How much charge puts ClH¹⁷⁺'s 2pπ level at −625/18?

An electron in ℝ³ has H = −½Δ − λ(17/r_A + 1/r_B) in atomic units, with A and B fixed 0.6 apart. 2pπ is the lowest level with axial angular momentum 1. We enclose the coupling λ at which its energy is −625/18.

Bounds are rounded outwards (lower ones down, upper ones up), and the denominator ⟨P·WP⟩ is rounded down. Gaps come from the printed bounds.

Put ξ = (r_A+r_B)/0.6, η = (r_B−r_A)/0.6 and ψ = (x+iy)e^(−2.5ξ)P(ξ,η), with AB along z. Times 2r_Ar_B, the equation becomes LP = λWP, with W = 10.8ξ + 9.6η ≥ 1.2 and
LP = −(ξ²−1)(P_ξξ − 5P_ξ) − 4ξ(P_ξ − 2.5P) − (1−η²)(P_ηη − 6.25P) + 4ηP_η.
L is symmetric for the weight [(ξ²−1)(1−η²)]e^(−5ξ), under which ξ and η are independent, with ⟨ξ⟩ = 43/30, ⟨ξ²⟩ = 161/75, ⟨η²⟩ = 1/5, ⟨η⁴⟩ = 3/35, ⟨η⁶⟩ = 1/21, ⟨η⁸⟩ = 1/33, ⟨η¹⁰⟩ = 3/143 and ⟨η¹²⟩ = 1/65.

λ is the lowest eigenvalue of this problem, and Temple's bound needs a floor ρ under the second. The values of 1/λ are the eigenvalues of the attraction relative to −½Δ + 625/18. For one charge Z they are (3/25)Z times 1/2 (once), 1/3, 1/4, …, from hydrogen's levels at m = 1. By Weyl's inequality, the sum's second is at most A's second plus B's first. So 1/λ₂ ≤ (51/25)(1/3) + (3/25)(1/2), and ρ = 50/37 will do. Adding the two top ones already gives λ ≥ 25/27.

L acts as
L(1) = 6.25 + 10ξ − 6.25η²,
L(η) = 10.25η + 10ξη − 6.25η³,
L(η²) = −2 + 16.25η² + 10ξη² − 6.25η⁴,
L(η³) = −6η + 24.25η³ + 10ξη³ − 6.25η⁵,
L(η⁴) = −12η² + 34.25η⁴ + 10ξη⁴ − 6.25η⁶,
so P = 3 + 7η + 9η² + 7η³ + 2η⁴ has LP = 0.75 + 30ξ + 29.75η + 70ξη + 103.5η² + 90ξη² + 126η³ + 70ξη³ + 12.25η⁴ + 20ξη⁴ − 43.75η⁵ − 12.5η⁶ and WP = 32.4ξ + 28.8η + 75.6ξη + 67.2η² + 97.2ξη² + 86.4η³ + 75.6ξη³ + 67.2η⁴ + 21.6ξη⁴ + 19.2η⁵.
Then ⟨P·LP⟩/⟨P·WP⟩ ≈ 1030.87/1073.59, the mean, is between 0.9601 and 0.9603, so λ ≤ 0.9603. The residual f = LP − 0.96WP is
0.75 − 1.104ξ + 2.102η − 2.576ξη + 38.988η² − 3.312ξη² + 43.056η³ − 2.576ξη³ − 52.262η⁴ − 0.736ξη⁴ − 62.182η⁵ − 12.5η⁶.
Averaged over η, f² is about 35.01 − 19.62ξ + 6.790ξ², and its exact coefficients give ⟨f²⟩ ≤ 21.5. The variance is at most ⟨f²/W⟩/⟨P·WP⟩, and W ≥ 1.2 puts that under 21.5/(1.2×1073.59) ≤ 0.0167. Temple's bound, mean − variance/(ρ − mean), is λ ≥ 0.9601 − 0.0167/(50/37 − 0.9603) ≥ 0.917, still short of 25/27.

Goerisch's device recovers what W ≥ 1.2 wastes: for any polynomial w, ⟨f²/W⟩ ≤ 2⟨fw⟩ − ⟨Ww²⟩ + ⟨(f−Ww)²⟩/1.2. From 18.0 at w = 0, the best w of degrees (0,1) in ξ and η gives 17.3 (λ ≥ 0.9188), (1,2) gives 13.7 (λ ≥ 0.9274), (1,4) gives 1.38 (λ ≥ 0.9568), (2,6) gives 1.10 (λ ≥ 0.9574) and (4,8) gives 1.09 (λ ≥ 0.9575).

At w = 0, dropping any term but the 3 from 3 + 7η + 9η² + 7η³ + 2η⁴ leaves only λ ≤ 1.08 without 7η, only λ ≤ 1.06 without 9η², only λ ≤ 0.989 without 7η³ and [0.818, 0.963] without 2η⁴.

Lehmann's method maximizes Temple's bound over all P of given degrees in ξ and η, still with ρ = 50/37. The small w has the same degrees as P, and the large w, which the gap refers to, one more in ξ and two more in η. Each row raises whichever degree turns out to help more.
degrees | λ ≥ (small w) | λ ≥ (large w) | λ ≤ | gap/λ | time
(0,0) | none | none | 1.249 | – | 2 ms
(0,1) | 0.189 | 0.889 | 1.034 | 15% | 3 ms
(0,2) | 0.867 | 0.946 | 0.974 | 2.9% | 7 ms
(0,3) | 0.9402 | 0.9555 | 0.9608 | 0.55% | 7 ms
(0,4) | 0.95478 | 0.95821 | 0.95912 | 0.095% | 10 ms
(0,5) | 0.95754 | 0.95880 | 0.95899 | 0.020% | 10 ms
(1,5) | 0.958710 | 0.958867 | 0.958938 | 0.0074% | 40 ms
(1,6) | 0.9588784 | 0.9589215 | 0.9589298 | 0.00087% | 50 ms
(2,6) | 0.9589149 | 0.9589252 | 0.9589291 | 0.00041% | 0.1 s

By scaling, charges 17 and 1 at the distance 0.6λ have the energy (−625/18)/λ². By the virial theorem, distance times energy falls as they part, so ClH¹⁷⁺ at 0.6 has 2pπ below (−625/18)/0.95893 ≤ −36.20.